Testing six moments of two qubits

X, Y, Z are Pauli matrices. Does any state have these means?
  (a) ⟨X₂⟩ = −0.5, ⟨X₁X₂⟩ = −0.1, ⟨X₁Z₂⟩ = 0.8, ⟨Y₁Y₂⟩ = −0.9, ⟨Z₁X₂⟩ = −1, ⟨Z₁Z₂⟩ = 0.2
  (b) ⟨X₂⟩ = 0, ⟨X₁X₂⟩ = 0.1, ⟨X₁Z₂⟩ = 0.8, ⟨Y₁Y₂⟩ = −0.6, ⟨Z₁X₂⟩ = −1, ⟨Z₁Z₂⟩ = −0.3
  (c) ⟨X₂⟩ = 0.8, ⟨X₁X₂⟩ = 0.8, ⟨X₁Z₂⟩ = 0.6, ⟨Y₁Y₂⟩ = 0.2, ⟨Z₁X₂⟩ = 0, ⟨Z₁Z₂⟩ = 0
  (d) ⟨X₂⟩ = 0.5, ⟨X₁X₂⟩ = 0, ⟨X₁Z₂⟩ = 1, ⟨Y₁Y₂⟩ = 0.8, ⟨Z₁X₂⟩ = 1, ⟨Z₁Z₂⟩ = 0.2

(a) For A = x₁·Z₁ + x₂·X₂ + x₃·iY₁X₂ + x₄·X₁Z₂ + x₅·iX₁Y₂ with real x, every state has ⟨A†A⟩ = xᵀMx ≥ 0. Here Mᵢⱼ is the real part of ⟨Oᵢ†Oⱼ⟩, for the operators O in A:
  M₁₁ = 1; M₁₂ = ⟨Z₁X₂⟩; M₁₃ = ⟨X₁X₂⟩; M₁₄ = 0; M₁₅ = −⟨Y₁Y₂⟩
  M₂₂ = 1; M₂₃ = 0; M₂₄ = 0; M₂₅ = −⟨X₁Z₂⟩
  M₃₃ = 1; M₃₄ = 0; M₃₅ = ⟨Z₁Z₂⟩
  M₄₄ = 1; M₄₅ = ⟨X₂⟩
  M₅₅ = 1
With the given numbers, M = [[1, −1, −0.1, 0, 0.9], [−1, 1, 0, 0, −0.8], [−0.1, 0, 1, 0, 0.2], [0, 0, 0, 1, −0.5], [0.9, −0.8, 0.2, −0.5, 1]]. No principal 2 × 2 minor is negative. Completing squares,
  10xᵀMx = (5/2)(2x₄ − x₅)² + (2/5)(−5x₁ + 5x₂ − 4x₅)² + (1/10)(−x₁ + 10x₃ + 2x₅)² + (1/70)(12x₁ + 7x₅)² − (151/70)x₁².

The squared forms are independent, so a negative coefficient makes xᵀMx negative for some x, and no state has these means. For example, A = 2Z₁ + X₂ + iY₁X₂ − X₁Z₂ − 2iX₁Y₂ demands 11 + 4⟨Z₁X₂⟩ + 4⟨X₁X₂⟩ + 8⟨Y₁Y₂⟩ + 4⟨X₁Z₂⟩ − 4⟨Z₁Z₂⟩ + 4⟨X₂⟩ ≥ 0, but 11 + 4·(−1) + 4·(−0.1) + 8·(−0.9) + 4·0.8 − 4·0.2 + 4·(−0.5) = −0.2.

(b) With the given numbers, M = [[1, −1, 0.1, 0, 0.6], [−1, 1, 0, 0, −0.8], [0.1, 0, 1, 0, −0.3], [0, 0, 0, 1, 0], [0.6, −0.8, −0.3, 0, 1]]. Completing squares,
  10xᵀMx = 10x₄² + (2/5)(−5x₁ + 5x₂ − 4x₅)² + (1/10)(x₁ + 10x₃ − 3x₅)² + (1/270)(−17x₁ + 27x₅)² − (158/135)x₁².

No state has these means: A = 2Z₁ + 3X₂ + iX₁Y₂ demands 14 + 12⟨Z₁X₂⟩ − 4⟨Y₁Y₂⟩ − 6⟨X₁Z₂⟩ ≥ 0, but 14 + 12·(−1) − 4·(−0.6) − 6·0.8 = −0.4.

(c) With the given numbers, M = [[1, 0, 0.8, 0, −0.2], [0, 1, 0, 0, −0.6], [0.8, 0, 1, 0, 0], [0, 0, 0, 1, 0.8], [−0.2, −0.6, 0, 0.8, 1]]. Completing squares,
  5xᵀMx = (1/5)(5x₂ − 3x₅)² + (1/5)(4x₁ + 5x₃)² + (1/5)(5x₄ + 4x₅)² + (1/45)(9x₁ − 5x₅)² − (5/9)x₅².

No state has these means: A = Z₁ + X₂ − iY₁X₂ − 2X₁Z₂ + 2iX₁Y₂ demands 11 + 2⟨Z₁X₂⟩ − 2⟨X₁X₂⟩ − 4⟨Y₁Y₂⟩ − 4⟨X₁Z₂⟩ − 4⟨Z₁Z₂⟩ − 8⟨X₂⟩ ≥ 0, but 11 − 2·0.8 − 4·0.2 − 4·0.6 − 8·0.8 = −0.2.

(d) With the given numbers, M = [[1, 1, 0, 0, −0.8], [1, 1, 0, 0, −1], [0, 0, 1, 0, 0.2], [0, 0, 0, 1, 0.5], [−0.8, −1, 0.2, 0.5, 1]]. Completing squares,
  10xᵀMx = (5/2)(2x₄ + x₅)² + (2/5)(5x₃ + x₅)² + 10(x₁ + x₂ − x₅)² − (1/290)(−20x₁ + 29x₅)² + (40/29)x₁².

No state has these means: A = 2X₂ − X₁Z₂ + 2iX₁Y₂ demands 9 − 8⟨X₁Z₂⟩ − 4⟨X₂⟩ ≥ 0, but 9 − 8 − 4·0.5 = −1.